Free energy of the hard-core lattice gas on a two-dimensional net with coordination 4 and 6

The infinite net has sites A, B and C in each cell (x,y). The bonds are A–A(0,1), A–B, A–C, A–C(1,0), A–C(1,−1), B–B(0,1), B–C and their translates, where a bare letter means cell 0. Each site holds n = 0 or 1 particles. The Boltzmann weight has a factor (1 − nᵢnⱼ) for each bond and 2^nᵢ for each site. Z sums these weights on a box of N sites with free boundaries. Bound p = lim (ln Z)/N, which is −βf per site.

Bounds are rounded outwards (lower ones down, upper ones up). Gaps and percentages come from the printed numbers.

Give the states 0, 1 independent probabilities (1, 0) on A and B; (1/3, 2/3) on C, which breaks no exclusion. By Gibbs–Bogoliubov, p is at least any state's entropy plus its mean log weight, here 0.2122 + (2/9) ln 2, so p ≥ 0.3662.

Order the sites by y, then x, then letter, and write the weight as a product of one factor W per site, which depends on that site and on a few earlier ones, its shield. Summing over the last site turns its W into a number R(shield), and so on backwards, so each site multiplies Z by between min R and max R. Moving a positive factor from some sites in one W to their translates in another leaves p unchanged, and can make R more even. Each site is numbered 0, and its shield 1, 2, … is the first k of its list, but always includes those before the semicolon, with which it interacts.
A: C(1,−1), A(0,−1); A(−1,0), B(0,−1), A(1,−1), C(2,−1), B(1,−1), B(−1,0), A(2,−1), C(3,−1), B(2,−1), A(−2,0)
B: A, B(0,−1); A(−1,0), B(−1,0), A(1,−1), C(2,−1), A(−2,0), C(−1,0), B(1,−1), B(−2,0), A(2,−1), C(3,−1)
C: B, A, A(−1,0); B(−1,0), A(−2,0), C(−1,0), B(−2,0), A(−3,0), C(−2,0), A(1,−1), C(2,−1), B(1,−1)
States that break an exclusion within the shield cannot occur, and are left out.

With nothing moved, only the sites that interact with site 0 matter.
A: With the exclusion already obeyed on 1–2, W = (1 − n₀n₁)(1 − n₀n₂) · 2^n₀, so R(00) = 1 + 2 = 3, R(01) = R(10) = 1.
B: W = (1 − n₀n₁)(1 − n₀n₂) · 2^n₀, so R(00) = 1 + 2 = 3, R(01) = R(10) = R(11) = 1.
C: With the exclusion already obeyed on 1–2, W = (1 − n₀n₁)(1 − n₀n₂)(1 − n₀n₃) · 2^n₀, so R(000) = 1 + 2 = 3, and otherwise R = 1.
Hence 1 × 1 × 1 ≤ e^(3p) ≤ 3 × 3 × 3, and 0.000 ≤ p ≤ 1.099.

At k = 2, move factors from 2 of A to 0 of A; 1 of A to 0 of C; 1 of B to 0 of A; 2 of B to 0 of B; 2 of C to 0 of A; 3 of C to 0 of A and 1 of C to 0 of B.
A: With the exclusion already obeyed on 1–2, W = (1 − n₀n₁)(1 − n₀n₂) · 2^n₀ · (5/7)^(2n₀ − n₁ − n₂) · (7/11)^(2n₀), so R(00) = 1 + 50/121 = 171/121, R(01) = R(10) = 7/5.
B: W = (1 − n₀n₁)(1 − n₀n₂) · 2^n₀ · (7/5)^(−n₀ + n₁ + n₂) · (7/11)^n₀, so R(00) = 1 + 10/11 = 21/11, R(01) = R(10) = 7/5, R(11) = 49/25.
C: With the exclusion already obeyed on 1–2, W = (1 − n₀n₁)(1 − n₀n₂)(1 − n₀n₃) · 2^n₀ · (5/7)^n₀ · (11/7)^(n₁ + n₂ + n₃), so R(000) = 1 + 10/7 = 17/7, R(001) = R(010) = R(100) = 11/7, R(011) = R(101) = 121/49.
Hence 7/5 × 7/5 × 11/7 ≤ e^(3p) ≤ 171/121 × 49/25 × 121/49, and 0.374 ≤ p ≤ 0.641.

Next, arbitrary moved factors are optimized for each side separately, the lower one by a local search. The upper bound is then the Markov entropy decomposition, which replaces the entropy per site by that of a site given its shield. Gaps are relative to Δ ≈ 0.532, the midpoint of the best bounds.
k | shield states | p ≥ | p ≤ | gap/Δ | time
2 | 13 | 0.516 | 0.572 | 11% | 0.1 s
3 | 20 | 0.516 | 0.555 | 7.3% | 0.1 s
4 | 31 | 0.518 | 0.541 | 4.3% | 0.1 s
5 | 58 | 0.520 | 0.540 | 3.8% | 0.2 s
6 | 83 | 0.523 | 0.539 | 3.0% | 0.2 s
8 | 207 | 0.5301 | 0.5337 | 0.68% | 0.3 s
10 | 523 | 0.5308 | 0.5331 | 0.43% | 0.6 s
12 | 1,388 | 0.53169 | 0.53262 | 0.17% | 6 s

Adding B(0,−1) for A, B(−1,0) for B and B(−1,0) for C at k = 4 divides the gap by 1.7, while adding A(1,−1) for A, A(1,−1) for B and A(−2,0) for C at k = 5 removes 13% of it. The Bethe approximation, 0.5501, lies 3.3% of Δ above the best upper bound. At k = 10, the upper bound is 1.099 with nothing moved, 0.5720 with one-site factors, 0.5373 with pairs and 0.5331 with triples, as with all factors.

The local distribution that attains the k = 12 upper bound has, uncertified, ⟨nᵢ⟩ = 0.239, against 0.222 in the product state. With the weight 2^(nᵢ) changed to w^(nᵢ), the bounds on p are these.
w | product state ≥ | k = 10 ≥ | k = 10 ≤
5/4 | 0.270 | 0.4254 | 0.4266
3/2 | 0.305 | 0.4649 | 0.4665
5/3 | 0.326 | 0.4886 | 0.4903
2 | 0.366 | 0.5308 | 0.5331
5/2 | 0.417 | 0.5848 | 0.5877
3 | 0.462 | 0.6306 | 0.6341
5 | 0.597 | 0.7667 | 0.7719